Bounds on the magnetization curve of the spin-1/2 Heisenberg antiferromagnet on the pendant-spin CdSO₄ net, J = (3/4, 1/2, 1)

Spins 1/2 sit on the infinite CdSO₄ net with one extra site hanging from every site. Its 3D cell has four sites (A1, A2, B1, B2), and A1(1,0,0) is A1 shifted by (1,0,0) cells. Each cell's six bonds form three symmetry classes:
class 1, J₁ = 3/4: A1–A1(1,0,0), A2–A2(0,1,0) (making chains)
class 2, J₂ = 1/2: A1–A2, A1–A2(0,0,1) (making chains)
class 3, J₃ = 1: A1–B2, A2–B1 (to the pendant sites, making dimers)
H = Σ J Sᵢ·Sⱼ − h Σ Sᶻᵢ counts each bond once, with ħ = 1. Bound the ground-state energy per site e at every h ≥ 0, and the field h* at which all spins become polarized.

Decimal bounds and ranges are rounded outwards (lower ends down, upper ends up). Gaps come from the rounded bounds.

Let c₁, c₂, c₃ be the mean of ⟨S·S⟩ over each class, and m that of ⟨Sᶻ⟩, which by site letter is m = (1/2)m(A) + (1/2)m(B). Then e = (3/8)c₁ + (1/4)c₂ + (1/2)c₃ − hm. A piece with total spin T has Tᶻ ≤ T, so any rising line under its levels, plotted against T, is an operator inequality in Tᶻ. Averaged over the piece's symmetry copies, it holds for these means in any state. S₁, S₂, … are a piece's spins as listed, and a sum of spins shares its letter with its quantum number.

The bond A1–A1(1,0,0) has levels −3/4, 1/4 at T = 0, 1, so c₁ ≥ max[−3/4, 2m(A) − 3/4].
The bond A1–A2 likewise gives c₂ ≥ max[−3/4, 2m(A) − 3/4].
The bond A1–B2 likewise gives c₃ ≥ max[−3/4, m(A) + m(B) − 3/4].
(a) On the four-arm star {A1, A2, B2, A1(1,0,0), A1(−1,0,0)}, K = S₂+S₃+S₄+S₅ and T = S₁+K give S₁·K = (1/2)T(T+1) − (1/2)K(K+1) − 3/8. Its lowest level for each T is −1, −3/2, 1 at T = 1/2, 3/2, 5/2, and Tᶻ averages to 4m(A) + m(B). So
  2c₁ + c₂ + c₃ ≥ max[−3/2, 10m(A) + (5/2)m(B) − 21/4].
(b) The four-arm star {A1, A2, A1(1,0,0), A1(−1,0,0), A2(0,0,1)} has the levels of (a), and Tᶻ averages to 5m(A). So
  2c₁ + 2c₂ ≥ max[−3/2, (25/2)m(A) − 21/4].
(c) On the three-arm star {A1, A2, B2, A2(0,0,1)}, K = S₂+S₃+S₄ and T = S₁+K give S₁·K = (1/2)T(T+1) − (1/2)K(K+1) − 3/8. Its lowest level for each T is −3/4, −5/4, 3/4 at T = 0, 1, 2, and Tᶻ averages to 3m(A) + m(B). So
  2c₂ + c₃ ≥ max[−5/4, 6m(A) + 2m(B) − 13/4].

Minimizing e under these, with c₁ ≤ 1/4, c₂ ≤ 1/4, c₃ ≤ 1/4, |m(A)| ≤ 1/2 and |m(B)| ≤ 1/2, gives a broken line:
h | optimal c₁, c₂, c₃ | optimal m(A), m(B) | e ≥
0 to 9/16 | −1/4, −1/4, −3/4 | 1/4, −1/4 | −17/32
9/16 to 3/4 | −1/3, −5/12, −5/12 | 1/6, 1/6 | −7/16 − (1/6)h
3/4 to 3/2 | −7/12, −1/6, −1/6 | 1/12, 1/2 | −11/32 − (7/24)h
3/2 to 7/2 | −3/8, −3/8, −1/16 | 3/16, 1/2 | −17/64 − (11/32)h
above 7/2 | 1/4, 1/4, 1/4 | 1/2, 1/2 | 9/32 − (1/2)h
As e is concave in h, and its slope is at least −1/2, only the corners need proof, each by a positive combination of the inequalities:
  h = 0: e = (9/32)c₃ + (3/16)(2c₁ + c₂ + c₃) + (1/32)(2c₂ + c₃) ≥ −27/128 − 9/32 − 5/128 = −17/32
  h = 9/16: e = (9/32)(c₃ − m(A) − m(B)) + (3/16)(2c₁ + c₂ + c₃) + (1/32)(2c₂ + c₃) ≥ −27/128 − 9/32 − 5/128 = −17/32
  h = 3/4: e = (3/8)(c₃ − m(A) − m(B)) + (1/8)(2c₁ + c₂ + c₃) + (1/8)(c₁ + c₂) ≥ −9/32 − 3/16 − 3/32 = −9/16
  h = 3/2: e = (1/4)(−m(B)) + (1/8)(c₁ − 2m(A)) + (1/2)(c₃ − m(A) − m(B)) + (1/4)(c₁ + c₂) ≥ −1/8 − 3/32 − 3/8 − 3/16 = −25/32
  h = 7/2: e = (5/4)(−m(B)) + (3/8)(c₁ − 2m(A)) + (1/4)(c₂ − 2m(A)) + (1/2)(c₃ − m(A) − m(B)) ≥ −5/8 − 9/32 − 3/16 − 3/8 = −47/32

Trial states give upper bounds. In the cone state the spins have azimuth 0° at A1, 180° at A2, 0° at B1, 180° at B2, advancing by 180°, 180° and 0° per cell along the axes, and one polar angle θ. So e ≤ −(9/32) sin²θ + (9/32) cos²θ − (1/2)h cos θ, which is least at cos θ = (4/9)h, up to 1.
State 1 has each class-3 bond at its lowest level with T = Tᶻ = 0: c₁ = 0, c₂ = 0, c₃ = −3/4 and m = 0, so e ≤ −3/8.
State 2 has all spins up: c₁ = 1/4, c₂ = 1/4, c₃ = 1/4 and m = 1/2, so e ≤ 9/32 − (1/2)h.

The pieces are added one at a time below. Gaps are relative to 0.375, the size of the trial energy at h = 0. The last column is what the inequalities allow once e is at most the trial energy, before that is rounded.
h | e ≥ from bonds | with (a) | with (b) | with (c) | e ≤ | gap | m over its saturated value
0 | −0.844 | −0.563 | −0.563 | −0.532 | −0.375 (state 1) | 42% | ≤ 0.50
0.5 | −0.844 | −0.563 | −0.563 | −0.532 | −0.375 (state 1) | 42% | ≤ 0.73
1 | −0.844 | −0.666 | −0.636 | −0.636 | −0.392 (cone) | 65% | ≤ 0.87
1.5 | −0.969 | −0.826 | −0.782 | −0.782 | −0.531 (cone) | 67% | ≤ 0.94
2 | −1.094 | −0.987 | −0.954 | −0.954 | −0.725 (cone) | 61% | 0.27 to 1.00
2.5 | −1.219 | −1.148 | −1.125 | −1.125 | −0.968 (state 2) | 42% | 0.46 to 1.00
3 | −1.344 | −1.309 | −1.297 | −1.297 | −1.218 (state 2) | 21% | 0.58 to 1.00

Above h = 7/2 the lower bound equals the polarized state's energy, so h* ≤ 7/2. The cone is lower than that state up to h = 9/4. Small tilts εu, with u = 5, −5, 1, −1 on A1, A2, B1, B2 and reversed with each step along the first or second axis, do better. As Σ(uᵢ − uⱼ)² is 200, 200 and 72 by class, they change a cell's energy by ε²/2 times hΣSᵢuᵢ² − ΣJSᵢSⱼ(uᵢ − uⱼ)² = 26h − 161/2, which is negative for h < 161/52. So 3.096 ≤ h* ≤ 3.500.